Ground-state bootstrap of a chain of quartic oscillators

On the whole of ℝ⁴, with ħ = 1, H = ½(p_x² + p_y² + p_z² + p_w²) + V and
  V = 0.5(x⁴ + y⁴ + z⁴ + w⁴) + [(x − y)⁴ + (y − z)⁴ + (z − w)⁴].
Bound the ground energy E₀ on both sides.

Bounds, including derived ones, are rounded outwards (lower ones down, upper ones up). Widths, growth factors and percentages come from the printed numbers, and keep two significant digits.

Expanded, V = 1.5x⁴ − 4x³y + 6x²y² − 4xy³ + 2.5y⁴ − 4y³z + 6y²z² − 4yz³ + 2.5z⁴ − 4z³w + 6z²w² − 4zw³ + 1.5w⁴. The ground state is invariant under (x, y, z, w) → (−x, −y, −z, −w) and (x, y, z, w) → (w, z, y, x). The partial derivatives of V are
  V_x = 6x³ − 12x²y + 12xy² − 4y³
  V_y = −4x³ + 12x²y − 12xy² + 10y³ − 12y²z + 12yz² − 4z³
  V_z = −4y³ + 12y²z − 12yz² + 10z³ − 12z²w + 12zw² − 4w³
  V_w = −4z³ + 12z²w − 12zw² + 6w³
Stationarity, ⟨[H, O]⟩ = 0, gives
  O = xp_x: ⟨p_x²⟩ = 6⟨x⁴⟩ − 12⟨x³y⟩ + 12⟨x²y²⟩ − 4⟨xy³⟩
  O = yp_y: ⟨p_y²⟩ = −4⟨x³y⟩ + 12⟨x²y²⟩ − 12⟨xy³⟩ + 10⟨y⁴⟩ − 12⟨y³z⟩ + 12⟨y²z²⟩ − 4⟨yz³⟩
  O = xp_y − yp_x: −4⟨x⁴⟩ + 6⟨x³y⟩ − 2⟨xy³⟩ − 12⟨xy²z⟩ + 12⟨xyz²⟩ − 4⟨xz³⟩ + 4⟨y⁴⟩ = 0
  O = xp_z − zp_x: −6⟨x³z⟩ + 12⟨x²yz⟩ − 4⟨xy³⟩ − 12⟨xyz²⟩ + 10⟨xz³⟩ − 12⟨xz²w⟩ + 12⟨xzw²⟩ − 4⟨xw³⟩ + 4⟨y³z⟩ = 0
  O = yp_w − wp_y: 4⟨x³w⟩ − 12⟨x²yw⟩ + 12⟨xy²w⟩ − 10⟨y³w⟩ + 12⟨y²zw⟩ − 4⟨yz³⟩ − 12⟨yzw²⟩ + 6⟨yw³⟩ + 4⟨z³w⟩ = 0
  O = zp_w − wp_z: 4⟨y³w⟩ − 12⟨y²zw⟩ + 12⟨yz²w⟩ − 4⟨z⁴⟩ + 2⟨z³w⟩ − 6⟨zw³⟩ + 4⟨w⁴⟩ = 0
So E₀ = ⟨ε⟩, with ε = 4.5x⁴ − 12x³y + 18x²y² − 12xy³ + 7.5y⁴ − 12y³z + 18y²z² − 12yz³ + 7.5z⁴ − 12z³w + 18z²w² − 12zw³ + 4.5w⁴.

Every state has ⟨O†O⟩ ≥ 0, and the ground state also has ⟨O†[H, O]⟩ ≥ 0, as O cannot lower its energy. For O = ∂_x + W, with a polynomial W, these are ⟨P⟩ ≥ 0 and ⟨N⟩ ≥ 0, where
  P = xV_x + W² − W_x, N = ½V_xx − 2WV_x + 0.5|∇W|², and likewise in the other variables.

From below:
  O = ∂_x + 1.6x − 0.5y − 0.1z: P₁ = 6x⁴ − 12x³y + 12x²y² − 4xy³ + 2.56x² − 1.6xy − 0.32xz + 0.25y² + 0.1yz + 0.01z² − 1.6
  O = ∂_y − 0.5x + 2.1y − 0.4z − 0.1w: P₂ = −4x³y + 12x²y² − 12xy³ + 10y⁴ − 12y³z + 12y²z² − 4yz³ + 0.25x² − 2.1xy + 0.4xz + 0.1xw + 4.41y² − 1.68yz − 0.42yw + 0.16z² + 0.08zw + 0.01w² − 2.1
  O = ∂_z − 0.1x − 0.4y + 2.1z − 0.5w: P₃ = −4y³z + 12y²z² − 12yz³ + 10z⁴ − 12z³w + 12z²w² − 4zw³ + 0.01x² + 0.08xy − 0.42xz + 0.1xw + 0.16y² − 1.68yz + 0.4yw + 4.41z² − 2.1zw + 0.25w² − 2.1
  O = ∂_w − 0.1y − 0.5z + 1.6w: P₄ = −4z³w + 12z²w² − 12zw³ + 6w⁴ + 0.01y² + 0.1yz − 0.32yw + 0.25z² − 1.6zw + 2.56w² − 1.6
  ε − 0.5P₁ − 0.5P₂ − 0.5P₃ − 0.5P₄ = 1.5x⁴ − 4x³y + 6x²y² − 4xy³ + 2.5y⁴ − 4y³z + 6y²z² − 4yz³ + 2.5z⁴ − 4z³w + 6z²w² − 4zw³ + 1.5w⁴ − 1.41x² + 1.81xy + 0.17xz − 0.1xw − 2.415y² + 1.58yz + 0.17yw − 2.415z² + 1.81zw − 1.41w² + 3.7
This is 2.64 plus a sum of squares, whose exact Gram matrix has size 11.
Hence E₀ ≥ 2.64.

From above:
  O = ∂_x + 3.1x − 0.4y − 0.1z: N₅ = −37.2x⁴ + 79.2x³y + 1.2x³z − 84x²y² − 2.4x²yz + 34.4xy³ + 2.4xy²z − 3.2y⁴ − 0.8y³z + 9x² − 12xy + 6y² + 4.89
  O = ∂_y − 0.4x + 3.9y − 0.4z − 0.1w: N₆ = −3.2x⁴ + 40.8x³y − 3.2x³z − 0.8x³w − 103.2x²y² + 9.6x²yz + 2.4x²yw + 101.6xy³ − 19.2xy²z − 2.4xy²w + 9.6xyz² − 3.2xz³ − 78y⁴ + 101.6y³z + 2y³w − 103.2y²z² − 2.4y²zw + 40.8yz³ + 2.4yz²w − 3.2z⁴ − 0.8z³w + 6x² − 12xy + 15y² − 12yz + 6z² + 7.77
  O = ∂_z − 0.1x − 0.4y + 3.9z − 0.4w: N₇ = −0.8xy³ + 2.4xy²z − 2.4xyz² + 2xz³ − 2.4xz²w + 2.4xzw² − 0.8xw³ − 3.2y⁴ + 40.8y³z − 3.2y³w − 103.2y²z² + 9.6y²zw + 101.6yz³ − 19.2yz²w + 9.6yzw² − 3.2yw³ − 78z⁴ + 101.6z³w − 103.2z²w² + 40.8zw³ − 3.2w⁴ + 6y² − 12yz + 15z² − 12zw + 6w² + 7.77
  O = ∂_w − 0.1y − 0.4z + 3.1w: N₈ = −0.8yz³ + 2.4yz²w − 2.4yzw² + 1.2yw³ − 3.2z⁴ + 34.4z³w − 84z²w² + 79.2zw³ − 37.2w⁴ + 6z² − 12zw + 9w² + 4.89
  −ε − 0.17N₅ − 0.13N₆ − 0.13N₇ − 0.17N₈ = 2.24x⁴ − 6.768x³y + 0.212x³z + 0.104x³w + 9.696x²y² − 0.84x²yz − 0.312x²yw − 6.952xy³ + 1.776xy²z + 0.312xy²w − 0.936xyz² + 0.156xz³ + 0.312xz²w − 0.312xzw² + 0.104xw³ + 3.6y⁴ − 6.376y³z + 0.156y³w + 8.832y²z² − 0.936y²zw − 6.376yz³ + 1.776yz²w − 0.84yzw² + 0.212yw³ + 3.6z⁴ − 6.952z³w + 9.696z²w² − 6.768zw³ + 2.24w⁴ − 2.31x² + 3.6xy − 3.75y² + 3.12yz − 3.75z² + 3.6zw − 2.31w² − 3.6828
This is −5.7 plus a sum of squares, whose exact Gram matrix has size 11.
Hence E₀ ≤ 5.7.

Give weight 1 to x, y, z and w and weight 2 to each momentum. Both conditions, for all O up to a total weight, and stationarity, for products of two such O, form a semidefinite program in the moments. Its least and greatest ⟨H⟩ bound E₀, and its duals are checked exactly. The width between the bounds is relative to the zero-point energy, E₀ − min V ≈ 3.66.

constraints | free moments | lower | upper | width | seconds
⟨V⟩ with position moments only | 25 | 0 | none | — | 0.05
weight 2, without ⟨O†[H, O]⟩ ≥ 0 | 23 | 2.76 | none | — | 0.05
weight 2 (19 operators) | 23 | 2.76 | 5.02 | 0.62 | 0.09
weight 3 (55 operators) | 79 | 3.6514 | 3.752 | 0.027 | 0.8
weight 4 (140 operators) | 209 | 3.658815 | 3.6601 | 3.5×10⁻⁴ | 14

Trial states give E₀ ≤ 4.06 (Hartree product) and E₀ ≤ 3.658860 (15 oscillator states a variable). The bootstrap's upper bound passes the first at weight 3.

With constraints left out at weight 3, each bound's distance from the opposite end of the best interval, [3.658815, 3.658860], grows by the factor in brackets:

restriction | lower | upper
no O above weight 2 mixes three variables | 3.6507 (×1.1) | 3.753 (×1.0)
⟨O†[H, O]⟩ ≥ 0 only to weight 2, stationarity kept | 2.76 (×120) | 5.02 (×15)
⟨O†O⟩ only to weight 2 | 2.76 (×120) | 5.02 (×15)
no O of weight 3 acts on x or w | 3.18 (×64) | 4.48 (×8.8)
no O of weight 3 acts on y or z | 3.07 (×79) | 4.70 (×11)

The same constraints bound other means. The further columns are uncertified.

mean of | certified at weight 3 | a loose optimum at weight 2, without ⟨O†[H, O]⟩ ≥ 0 | Hartree product state
x² | [0.261, 0.276] | 0.34 | 0.21
y² | [0.222, 0.233] | 0.28 | 0.17
xy | [0.080, 0.091] | 0.094 | 0 within 10⁻⁴
yw | [0.033, 0.045] | 0.035 | 0 within 10⁻⁴
x⁴ | [0.201, 0.217] | 0.19 | 0.13
p_x² | [1.065, 1.101] | 0.82 | 1.18

The covariance of x and y is in [0.080, 0.091], so they are correlated. O = x + y + z + w − 0.04x³ − 0.09x²y − 0.01x²z − 0.01yw² − 0.09zw² − 0.04w³ has zero mean, ⟨O[H, O]⟩ ≤ 1.8637 and ⟨O²⟩ ≥ 1.5206, so E₁ − E₀ ≤ 1.226 (diagonalization gives 1.182). A Gaussian with variances 0.21, 0.16, 0.16 and 0.21 gives E₀ ≤ 4.091, above the best upper bound by 12% of the zero-point energy.